Gap of a frustration-free condensate with 3 modes

N bosons with annihilators a, b, c have the Hamiltonian H/N, where H = B₁†B₁ + B₂†B₂ + B₃†B₃ + B₄†B₄ + B₅†B₅ + B₆†B₆ and
B₁ = a² − b²
B₂ = ab − ac
B₃ = ab − bc
B₄ = ab − c²
B₅ = ac − b²
B₆ = ac − bc
Bound the least nonzero level Δ as N → ∞.

All bounds are rounded outwards (lower ones down, upper ones up). The percentage width comes from the printed bounds.

H is a sum of positive terms hᵢⱼ, one for each pair of particles. On monomials in the creation operators it acts by differentiation, and is an integer matrix. Two particles: H = [[2,0,0,−2,0,0], [0,3,−1,0,−1,−2], [0,−1,3,−2,−1,0], [−2,0,−1,4,0,0], [0,−1,−1,0,2,0], [0,−1,0,0,0,2]] on a²,ab,ac,b²,bc,c². So a pair term has norm at most 5.879.

Upper bounds. A condensate φ on which every B vanishes has zero energy. Move one boson to an eigenvector of the weighted sum of ∇B∇Bᵀ/|φ|². That state is an eigenstate of H/N up to an error of order 1/√N, so each nonzero eigenvalue x is at least Δ. For example, by amplitudes a:b:c,
1:1:1 has [[8,−6,−2], [−6,11,−5], [−2,−5,7]]/3, x(3x² − 26x + 52) = 0, so Δ ≤ (13 − √13)/3 ≤ 3.13149.

Lower bounds. H² sums products of pair terms that coincide (≥ 0), share one particle (T) or are disjoint (R ≥ 0). If T + tR ≥ κH for n particles and some fixed t, averaging over the n-subsets of N particles gives T + tR(n − 3)/(N − 3) ≥ κH(N − 2)/(n − 2). For large N the left side is at most H², so Δ ≥ κ/(n − 2). For n = 3, κ is the least generalized eigenvalue away from the zero mode. On the class of connected states on which H acts:
a³,a²b,a²c,ab²,abc,ac²,b³,b²c,bc²,c³: H = [[6,0,0,−2,0,0,0,0,0,0], [0,8,−2,0,−1,−2,−6,0,0,0], [0,−2,8,−2,−1,0,0,−2,0,0], [−6,0,−2,10,−1,0,0,−2,−2,0], [0,−2,−2,−2,8,−2,−6,−2,−2,−6], [0,−2,0,0,−1,8,0,−2,−2,0], [0,−2,0,0,−1,0,12,0,0,0], [0,0,−2,−2,−1,−2,0,8,0,0], [0,0,0,−2,−1,−2,0,0,6,0], [0,0,0,0,−1,0,0,0,0,6]], T = [[24,0,0,−20,2,0,0,4,4,0], [0,52,−20,4,−4,−20,−78,10,6,6], [0,−20,44,−16,−6,4,18,−14,6,6], [−60,4,−16,78,−8,10,0,−22,−20,6], [12,−8,−12,−16,56,−12,−66,−14,−14,−54], [0,−20,4,10,−6,46,18,−16,−18,0], [0,−26,6,0,−11,6,96,0,2,6], [12,10,−14,−22,−7,−16,0,44,6,6], [12,6,6,−20,−7,−18,6,6,28,0], [0,2,2,2,−9,0,6,2,0,24]], κ = 0.9467
So Δ ≥ 0.946.

Lower bounds on Δ as n grows. Knabe's version uses only the n-particle gap ε and the pair term's norm, and the other columns are κ/(n − 2):
n | largest matrix | gap ε of H ≥ | Knabe (ε − 5.879)/(n − 2) | t = 0 | t = 1 | t = 100 | seconds
3 | 10 | 3.946 | none | 0.946 | 0.946 | 0.946 | 0.02
4 | 15 | 8.618 | 1.3695 | 1.75 | 2.28 | 3.109 | 0.02
5 | 21 | 11.92 | 2.01 | 2.17 | 2.61 | 3.1215 | 0.02
7 | 36 | 18.27 | 2.4782 | 2.46 | 2.83 | 3.1265 | 0.03
10 | 66 | 27.7 | 2.72 | 2.66 | 2.95 | 3.1286 | 0.04
15 | 136 | 43.38 | 2.88 | 2.81 | 3.02 | 3.1298 | 0.08
25 | 351 | 74.71 | 2.99 | 2.93 | 3.070 | 3.13059 | 0.6

So 3.13059 ≤ Δ ≤ 3.13149, a width of 0.029% of the upper bound. A worst state (uncertified) at n = 25, t = 100 has mean composition 34:32:34%, against 33:33:33% (100% in all before rounding) for the best condensate above.